Can H₇⁶⁺ as a piece of the face-centred cubic lattice hold together at any size?

Nuclei 1–7, each of charge 1, are fixed at (0,2,1), (1,2,0), (2,0,1), (2,1,0), (2,2,1), (2,3,2) and (3,2,2), in units of a/√2. An electron in ℝ³, at distances r₁, …, r₇ from them, has H = −½Δ − 1/r₁ − … − 1/r₇ in atomic units. Does its ground energy E(a), plus the nuclear repulsion, ever fall below hydrogen's −0.5? If the charges are multiplied by t, below which t* does some size fall under the scaled atom's −0.5t²?

Bounds are rounded outwards (lower ones down, upper ones up), with coefficients of −1/a² rounded up and sizes after "up to" rounded down. The gap comes from the printed bounds.

The point group Cs makes the sites within {1,3}, {2,4} and {6,7} equivalent. The repulsion is u/a with u = 8/1 + 2/1.41 + 6/1.73 + 3/2 + 2/2.24, which with exact distances is between 15.2 and 15.3. So H₇⁶⁺ can be bound only where B = a(−0.5 − E) exceeds u.

Large a. For any vector field F, ‖∇ψ + Fψ‖² ≥ 0 shows that E is above the least value of W = potential + ½div F − ½F². Take F radial, of size Z(1 − r²/(0.5a)²), within 0.5a of each nucleus Z, and zero elsewhere. There the other charges Z′, at distances xa, attract by at most Φ/a + Gr/a², with Φ = Σ Z′/x and G = Σ Z′/(x(x − 0.5)). So W ≥ −Z²/2 − Φ/a − Gr/a² + (Z²r²/2 − 2Zr)/(0.5a)². Minimizing over r leaves −Z²/2 − Φ/a − (2 + 0.25G/Z)²/(0.5a²). Outside, W is harmonic, and it jumps up on leaving a sphere, so it is no lower. With exact distances and Φ and G rounded up, E is above the least of these:
site 1: Φ = 1/1 + 1/1.41 + 2/1.73 + 1/2 + 1/2.24 ≈ 3.81 and G = 1/(1×0.5) + 1/(1.41×0.914) + 2/(1.73×1.23) + 1/(2×1.5) + 1/(2.24×1.74) ≈ 4.31, giving −0.5 − 3.81/a − 19/a²;
site 2: Φ = 3/1 + 2/1.73 + 1/2 ≈ 4.66 and G = 3/(1×0.5) + 2/(1.73×1.23) + 1/(2×1.5) ≈ 7.28, giving −0.5 − 4.66/a − 29.2/a²;
site 5: Φ = 4/1 + 2/1.41 ≈ 5.42 and G = 4/(1×0.5) + 2/(1.41×0.914) ≈ 9.55, giving −0.5 − 5.42/a − 38.6/a²;
site 6: Φ = 2/1 + 2/1.73 + 1/2 + 1/2.24 ≈ 4.11 and G = 2/(1×0.5) + 2/(1.73×1.23) + 1/(2×1.5) + 1/(2.24×1.74) ≈ 5.53, giving −0.5 − 4.11/a − 22.9/a².

Small a. E rises with a (Lieb–Simon) from the united atom's −24.5, so B ≤ u up to a = 15.2/24 ≥ 0.63. Birman–Schwinger floors carry that on. They keep 3 shells of Sturmians a site, and overstate the attraction by giving all later shells the next one's strength, 1/4:
E(0.63) ≥ −7.8 covers a ≤ 15.2/7.3, so up to 2.
E(2) ≥ −3.61 covers a ≤ 15.2/3.11, so up to 4.8.
From 4.8 on, the large-a formula gives B ≤ 13.5 ≤ 15.2. So no size of this H₇⁶⁺ is bound. With 1 and 2 shells the steps only get to 2 and 3.7. It takes 2 steps with 3 shells (40 ms) and 2 steps with 4 shells (70 ms).

Charges times t, at size a/t, have t² times the energy and t³ times the repulsion, so t* = sup B/u. (Below it the cluster beats one atom and bare nuclei, though it may still break up in other ways.) The floors below use 9 shells, or where starred Neumann bracketing with a sphere around each nucleus. Between rows E rises, and a²E lies above its chord, being a minimum of functions linear in a. That gives a ceiling on B throughout the stretch from the row before. The last column, from Gaussians, is uncertified.
a | E ≥ | B ≤ | B ≤, throughout | B ≈
0.5 | −9.038 | 4.27 | 4.52 | 4.27
1 | −5.569 | 5.07 | 5.07 | 5.07
1.5 | −4.085 | 5.38 | 5.38 | 5.37
2 | −3.256 | 5.52 | 5.52 | 5.50
2.5 | −2.726 | 5.57 | 5.57 | 5.55
3 | −2.361 | 5.59 | 5.59 | 5.55
4 | −1.898 | 5.60 | 5.63 | 5.50
5 | −1.634 | 5.67 | 5.68 | 5.46
6 | −1.478 | 5.87 | 5.87 | 5.43
8 | −1.335 | 6.68 | 6.68 | 5.42
10 | −1.291 | 7.91 | 7.91 | 5.42
12 | −1.185* | 8.22 | 8.22 | 5.41
15 | −1.010* | 7.65 | 8.22 | 5.41
Beyond 15, the large-a formula gives B ≤ 8. At a = 2.5 a Sturmian trial function has E ≤ −2.704, so B reaches 5.51. The ceiling 8.22 comes from 12 ≤ a ≤ 15, where B is really about 5.41, so most of the slack there is in the floors. So 5.51/15.3 ≤ t* ≤ 8.22/15.2, or t* is in [0.360, 0.541], a gap of 50% of the lower end.